Seven quantum particles joined as a network of 9 bonds: bounds from springs

Seven distinguishable particles of mass 1 move in the two-dimensional continuum at zero total momentum. They are bonded along 12, 13, 15, 16, 23, 34, 36, 45, 57, and H = Σpᵢ²/2mᵢ + Σ_bonds v(r), with ħ = 1. Bound the ground-state energy E for v = −1/r and v = r⁴.

Bounds are rounded outwards (lower ones down, upper ones up), and the constants in their formulas in the safe direction. Percentages come from the printed numbers.

If the kinetic energy is at least Σap², with each p conjugate to its bond, then E is at least the sum of the lowest levels e(a) of ap² + v. The naive split divides each particle's 1/2m equally among its bonds. Any springs kr²/2 on the bonds give a split that wastes nothing: if their ground state has ⟨r²⟩ = D on a bond, then a = kD²/2 and p = Σₗ⟨rₗ·r⟩pₗ/⟨r²⟩ (optimized Hall–Post). In the tables D, a and e are rounded down in turn, and sums count each bond of a row. For k = 1 the normal modes' z = ω² solve (z − 2)(z⁵ − 16z⁴ + 94z³ − 246z² + 274z − 98) = 0, and are 0.664, 1.66, 2, 3.35, 4.77, 5.55, so Σω = ΣD ≈ 9.89.
bonds | naive a | D | a
12, 16 | 1/8 + 1/4 = 3/8 | 1.06958 | 0.57200
13 | 1/8 + 1/8 = 1/4 | 0.91511 | 0.41871
15 | 1/8 + 1/6 = 7/24 | 1.08828 | 0.59217
23, 36 | 1/4 + 1/8 = 3/8 | 1.07078 | 0.57328
34 | 1/8 + 1/4 = 3/8 | 1.12918 | 0.63752
45 | 1/4 + 1/6 = 5/12 | 1.15216 | 0.66373
57 | 1/6 + 1/2 = 2/3 | 1.32413 | 0.87666

For v = −1/r, scaling gives e(a) = −1/a. The best springs obey k ∝ 1/D^(3/2), solved by iteration (0.06 s) and rounded.
bond | naive e | e at k = 1 | tuned k | D | a | e
12 (×2) | −2.667 | −1.749 | 0.74 | 1.2316 | 0.5612 | −1.782
13 | −4.000 | −2.389 | 1 | 1.0089 | 0.5089 | −1.966
15 | −3.429 | −1.689 | 0.6 | 1.4163 | 0.6017 | −1.662
23 (×2) | −2.667 | −1.745 | 0.74 | 1.2334 | 0.5628 | −1.777
34 | −2.667 | −1.569 | 0.56 | 1.4811 | 0.6142 | −1.629
45 | −2.400 | −1.507 | 0.5 | 1.5989 | 0.6391 | −1.565
57 | −1.500 | −1.141 | 0.24 | 2.6196 | 0.8234 | −1.215
Summing over bonds gives E ≥ −24.664 (naive), −15.283 (k = 1) and −15.155 (tuned k). Parabolas α + 0.952 kr²/2 that touch v lie above it, so envelope theory gives Σα + Σω ≤ −11.363 + 7.765 × √0.952, and E ≤ −3.786. A Gaussian with variances sD has ⟨H⟩ ≤ 1.9412/s − 9.6118/√s, so E ≤ −11.898 at s = 0.163. Write it as exp(−ρ²/4s). Any function of this hyperradius ρ sees at most −0.64707∇² − 31.163/ρ in 12 dimensions, the operator that reproduces those terms, so E ≤ −12.403.
Thus −15.155 ≤ E ≤ −12.403. Relative to the best upper bound, the three splits fall short by 99%, 23% and 22%, and the envelope misses by 69%. Tuning the springs closes 4% of the gap left at k = 1.

For v = r⁴, scaling gives e(a) ≥ 2.34482 a^(2/3). The best springs obey k ∝ D, solved by iteration (0.06 s) and rounded.
bond | naive e | e at k = 1 | tuned k | D | a | e
12 (×2) | 1.219 | 1.61574 | 0.87 | 1.15322 | 0.57851 | 1.62798
13 | 0.930 | 1.31235 | 0.76 | 1.00664 | 0.38506 | 1.24106
15 | 1.031 | 1.65351 | 0.87 | 1.16345 | 0.58882 | 1.64726
23 (×2) | 1.219 | 1.61815 | 0.87 | 1.15394 | 0.57923 | 1.62933
34 | 1.219 | 1.73688 | 0.9 | 1.19704 | 0.64480 | 1.75008
45 | 1.308 | 1.78417 | 0.91 | 1.21219 | 0.66857 | 1.79283
57 | 1.789 | 2.14781 | 1 | 1.32936 | 0.88359 | 2.15911
Summing over bonds gives E ≥ 11.153 (naive), 15.10250 (k = 1) and 15.10496 (tuned k). Parabolas α + 3.05 kr²/2 that touch v lie below it, so envelope theory gives Σα + Σω ≥ −4.070 + 9.301 × √3.05, and E ≥ 12.173. A Gaussian with variances sD has ⟨H⟩ ≤ 2.3254/s + 98.877 s², so E ≤ 15.340 at s = 0.227. Functions of its hyperradius see at most −0.77514∇² + 0.58856 ρ⁴ in 12 dimensions, so E ≤ 15.268.
Thus 15.10496 ≤ E ≤ 15.268. Relative to the best upper bound, the three splits fall short by 27%, 1.1% and 1.1%, and the envelope misses by 20%. Tuning the springs closes 1% of the gap left at k = 1.